Lattice gas on the trellis lattice, with a hard core, V₂′, V₃, V₄ and V₅

The infinite trellis lattice has sites (0,0), (0,1), repeated with periods (2,0) and (1,2), with metric R² = x² + 3y². Each site has an occupation n = 0 or 1, and H = Σ V nᵢnⱼ, counting each pair once, with couplings labelled by symmetry class. No two particles may form a pair of class 1 or 2.

class | R² | example | pairs per site
1 | 3 | (0,0) to (0,1) | 1/2
2 | 4 | (1,−1) to (0,0) | 1
2′ | 4 | (0,0) to (2,0) | 1
3 | 7 | (0,0) to (2,1) | 1
4 | 12 | (3,−1) to (0,0) | 1
5 | 13 | (0,0) to (1,2) | 2

Bound the least energy per site E₀ at each density θ from 0 to close packing, for (V₂′, V₃, V₄, V₅) = (6, 4, 1, 2), (5, 3, 3, 2), (3, 2, −1, 1) and (4, 1, 2, 2).

With spatial averages θ = ⟨n⟩ and P = ⟨nᵢnⱼ⟩, the energy per site is E = V₂′P₂′ + V₃P₃ + V₄P₄ + 2V₅P₅. An inequality that holds in every state of a small cluster can be averaged over all the cluster's symmetry images. That makes it a linear constraint on these moments in any configuration, periodic or not. Below, a, b, c, … are the values on a cluster's sites, in order, and brackets give the classes of their pairs. Coexisting domains of two structures attain the chord between their points (θ, E). Kanamori's method proves a chord to be E₀ by writing E minus the chord as a sum of nonnegative terms.

For (6, 4, 1, 2), E = 6P₂′ + 4P₃ + P₄ + 4P₅. A search of periodic cells suggests these structures, with moments (θ, P₂′, P₃, P₄, P₅):
I: the empty lattice; (0, 0, 0, 0, 0); E = 0
II: particles only where 2x + 3y ≡ 0 mod 6 (6-site cell); (1/6, 0, 0, 0, 0); E = 0
III: particles only where 4x + y ≡ 0, 7 mod 10 (10-site cell); (1/5, 0, 0, 1/10, 0); E = 1/10
IV: particles only where 2x − y ≡ 0 mod 8 (4-site cell); (1/4, 0, 0, 0, 1/8); E = 1/2
V: particles only where 2x − y ≡ 0, 1 mod 6 (6-site cell); (1/3, 0, 1/6, 1/3, 1/6); E = 5/3
VI: particles only where y ≡ 1 mod 2 (2-site cell); (1/2, 1/2, 0, 0, 1/2); E = 5

Chord I–II is exact, as E = 6P₂′ + 4P₃ + P₄ + 4P₅ ≥ 0.
On the 8-site cluster a (−1,−1), b (1,−1), c (−2,0), d (0,0), e (2,0), f (0,1), g (2,1), k (1,2), add these lines, whose means follow the arrows:
  −(a + b + d + e + f + g) → −6θ
  ab + cd + de + fg → 4P₂′
  dg + ef → 2P₃
  ae + bc → 2P₄
  af + bf + bg + ek → 4P₅
  ag − ck → 0, in a further class 8, with R² = 21
Over 49 allowed states the least sum is −1, so L₁ = 1 − 6θ + 4P₂′ + 2P₃ + 2P₄ + 4P₅ ≥ 0.
Chord II–III is exact, as E − (3θ − 1/2) = (1/2)L₁ + 4P₂′ + 3P₃ + 2P₅ ≥ 0.
On the 5-site cluster a (0,0), b (2,0), c (0,1), d (2,1), e (1,2) [ac, bd, ce, de excluded; ab, cd in class 2′; ad, bc in 3; ae, be in 5], the integer N = a+b+c+d+e has ⟨N⟩ = 5θ and ⟨N²⟩ = 5θ + 4P₂′ + 4P₃ + 4P₅, so (N−1)(N−2) ≥ 0 gives L₂ = 1 − 5θ + 2P₂′ + 2P₃ + 2P₅ ≥ 0.
Chord III–IV is exact, as E − (8θ − 3/2) = (1/2)L₁ + L₂ + 2P₂′ + P₃ ≥ 0.
On the rhombus a (−1,−1), b (1,−1), c (0,0), d (2,0) [ac, bc, bd excluded; ab, cd in 2′; ad in 4], N = a+b+c+d has ⟨N⟩ = 4θ and ⟨N²⟩ = 4θ + 4P₂′ + 2P₄, so (N−1)(N−2) ≥ 0 gives L₃ = 1 − 4θ + 2P₂′ + P₄ ≥ 0.
Chord IV–V is exact, as E − (14θ − 3) = 2L₂ + L₃ ≥ 0.
On a (1,−1), b (0,0), c (2,0), d (0,1) [ab, ac, bd excluded; bc in 2′; cd in 3; ad in 5], N = a+b+c+d has ⟨N⟩ = 4θ and ⟨N²⟩ = 4θ + 2P₂′ + 2P₃ + 2P₅, so (N−1)(N−2) ≥ 0 gives L₄ = 1 − 4θ + P₂′ + P₃ + P₅ ≥ 0.
Chord V–VI is exact, as E − (20θ − 5) = L₃ + 4L₄ ≥ 0.
On (0,0), (0,1) [excluded], L₅ = ⟨(1−a)(1−b)⟩ = 1 − 2θ ≥ 0.
Also 1/2 − θ = (1/2)L₅, so VI is close-packed.

So at chemical potential μ the ground state has θ = 1/6 for 0 < μ < 3, θ = 1/5 for 3 < μ < 8, θ = 1/4 for 8 < μ < 14 and θ = 1/3 for 14 < μ < 20. A linear program at fixed θ also bounds E₀, starting from the range that the one-site moment leaves each term alone (Fréchet's inequalities). The table gives its bound at the θ of II, III, IV, V and VI as larger clusters are admitted, and the worst gap there, relative to |E| = 5 of VI.

θ | 1/6 | 1/5 | 1/4 | 1/3 | 1/2 | gap
each term alone (Fréchet) | 0 | 0 | 0 | 0 | 0 | 100%
plus L on ≤ 2 sites | 0 | 0 | 0 | 0 | 0 | 100%
plus L on ≤ 4 sites | 0 | 0 | 0 | 5/3 | 5 | 10%
plus L on ≤ 5 sites | 0 | 0 | 1/2 | 5/3 | 5 | 2.0%
plus L on ≤ 8 sites | 0 | 1/10 | 1/2 | 5/3 | 5 | 0

For (5, 3, 3, 2), E = 5P₂′ + 3P₃ + 3P₄ + 4P₅. The candidates are:
I: θ = 0, E = 0
II: θ = 1/6, E = 0
IV: θ = 1/4, E = 1/2
VII: particles only where 2x + 3y ≡ 0, 2 mod 6 (6-site cell); (1/3, 1/6, 0, 0, 1/6); E = 3/2
VIII: particles only where 4x + y ≡ 0, 2, 7, 9, 10, 15 mod 16 (16-site cell); (3/8, 1/4, 1/8, 0, 1/8); E = 17/8
VI: θ = 1/2, E = 9/2

Chord I–II is exact, as E = 5P₂′ + 3P₃ + 3P₄ + 4P₅ ≥ 0.
Chord II–IV is exact, as E − (6θ − 1) = L₁ + P₂′ + P₃ + P₄ ≥ 0.
On a (0,0), b (0,1), c (2,1), d (−1,2), e (1,2) [ab, bd, be, ce excluded; bc, de in 2′; ac in 3; cd in 4; ad, ae in 5], N = a+b+c+d+e has ⟨N⟩ = 5θ and ⟨N²⟩ = 5θ + 4P₂′ + 2P₃ + 2P₄ + 4P₅, so (N−1)(N−2) ≥ 0 gives L₆ = 1 − 5θ + 2P₂′ + P₃ + P₄ + 2P₅ ≥ 0.
Chord IV–VII is exact, as E − (12θ − 5/2) = L₂ + (1/2)L₃ + L₆ + (3/2)P₄ ≥ 0.
Chord VII–VIII is exact, as E − (15θ − 7/2) = (1/2)L₃ + 2L₄ + L₆ + (3/2)P₄ ≥ 0.
On (0,0), (2,0), (0,1) [ac excluded; ab in 2′; bc in 3], (a−b+c)(a−b+c−1) ≥ 0 gives L₇ = θ − P₂′ − P₃ ≥ 0.
Chord VIII–VI is exact, as E − (19θ − 5) = L₃ + 4L₄ + L₇ + 2P₄ ≥ 0.
So θ = 1/6 for 0 < μ < 6, θ = 1/4 for 6 < μ < 12, θ = 1/3 for 12 < μ < 15 and θ = 3/8 for 15 < μ < 19. At θ = 1/2 the linear program's bound, with Fréchet's inequalities always kept, drops from 9/2 to 7/2 without L₃, 7/2 without L₄ and 4 without L₇. No other single L matters there.

For (3, 2, −1, 1), E = 3P₂′ + 2P₃ − P₄ + 2P₅. The candidates are:
I: θ = 0, E = 0
IX: particles only where x + 3y ≡ 0 mod 6 (12-site cell); (1/6, 0, 0, 1/6, 0); E = −1/6
III: θ = 1/5, E = −1/10
V: θ = 1/3, E = 1/3
VI: θ = 1/2, E = 5/2

On (1,−1), (−2,0), (0,0) [ac excluded; bc in 2′; ab in 4], (a−b+c)(a−b+c−1) ≥ 0 gives L₈ = θ − P₂′ − P₄ ≥ 0.
Chord I–IX is exact, as E + θ = L₈ + 4P₂′ + 2P₃ + 2P₅ ≥ 0.
On the sites of L₁, add:
  a − (d + e + f + g + k) → −4θ
  de + fg − ab → P₂′
  cf + dg + ef → 3P₃
  −(ae + bc) → −2P₄
  bg + dk + ek → 3P₅
  ck − ag → 0, in class 8
Over 49 allowed states the least sum is −1, so L₉ = 1 − 4θ + P₂′ + 3P₃ − 2P₄ + 3P₅ ≥ 0.
Chord IX–III is exact, as E − (2θ − 1/2) = (1/2)L₉ + (5/2)P₂′ + (1/2)P₃ + (1/2)P₅ ≥ 0.
Chord III–V is exact, as E − ((13/4)θ − 3/4) = (1/4)L₂ + (1/2)L₉ + 2P₂′ ≥ 0.
Chord V–VI is exact, as E − (13θ − 4) = 2L₃ + 2L₄ + 3L₈ ≥ 0.
So θ = 1/6 for −1 < μ < 2, θ = 1/5 for 2 < μ < 13/4 and θ = 1/3 for 13/4 < μ < 13. At θ = 1/2 the linear program's bound drops from 5/2 to 3/2 without L₃, 2 without L₄ and 7/4 without L₈. No other single L matters there.

For (4, 1, 2, 2), E = 4P₂′ + P₃ + 2P₄ + 4P₅. The candidates are:
I: θ = 0, E = 0
II: θ = 1/6, E = 0
X: particles only at (0,0), (2,1), with periods (4,0), (2,4) (8-site cell); (1/4, 0, 1/4, 0, 0); E = 1/4
VIII: θ = 3/8, E = 13/8
VI: θ = 1/2, E = 4

Chord I–II is exact, as E = 4P₂′ + P₃ + 2P₄ + 4P₅ ≥ 0.
Chord II–X is exact, as E − (3θ − 1/2) = (1/2)L₁ + 2P₂′ + P₄ + 2P₅ ≥ 0.
On a (0,0), b (0,1), c (−1,2), d (1,2) [ab, bc, bd excluded; cd in 2′; ac, ad in 5], N = a+b+c+d has ⟨N⟩ = 4θ and ⟨N²⟩ = 4θ + 2P₂′ + 4P₅, so (N−1)(N−2) ≥ 0 gives L₁₀ = 1 − 4θ + P₂′ + 2P₅ ≥ 0.
Chord X–VIII is exact, as E − (11θ − 5/2) = (1/2)L₃ + L₆ + L₁₀ + (1/2)P₄ ≥ 0.
Chord VIII–VI is exact, as E − (19θ − 11/2) = (3/2)L₃ + 4L₄ + 3L₇ + (1/2)P₄ ≥ 0.
So θ = 1/6 for 0 < μ < 3, θ = 1/4 for 3 < μ < 11 and θ = 3/8 for 11 < μ < 19. At θ = 1/2 the linear program's bound drops from 4 to 5/2 without L₃, 3 without L₄ and 13/4 without L₇. No other single L matters there.

The searches whose results were kept took 1 s.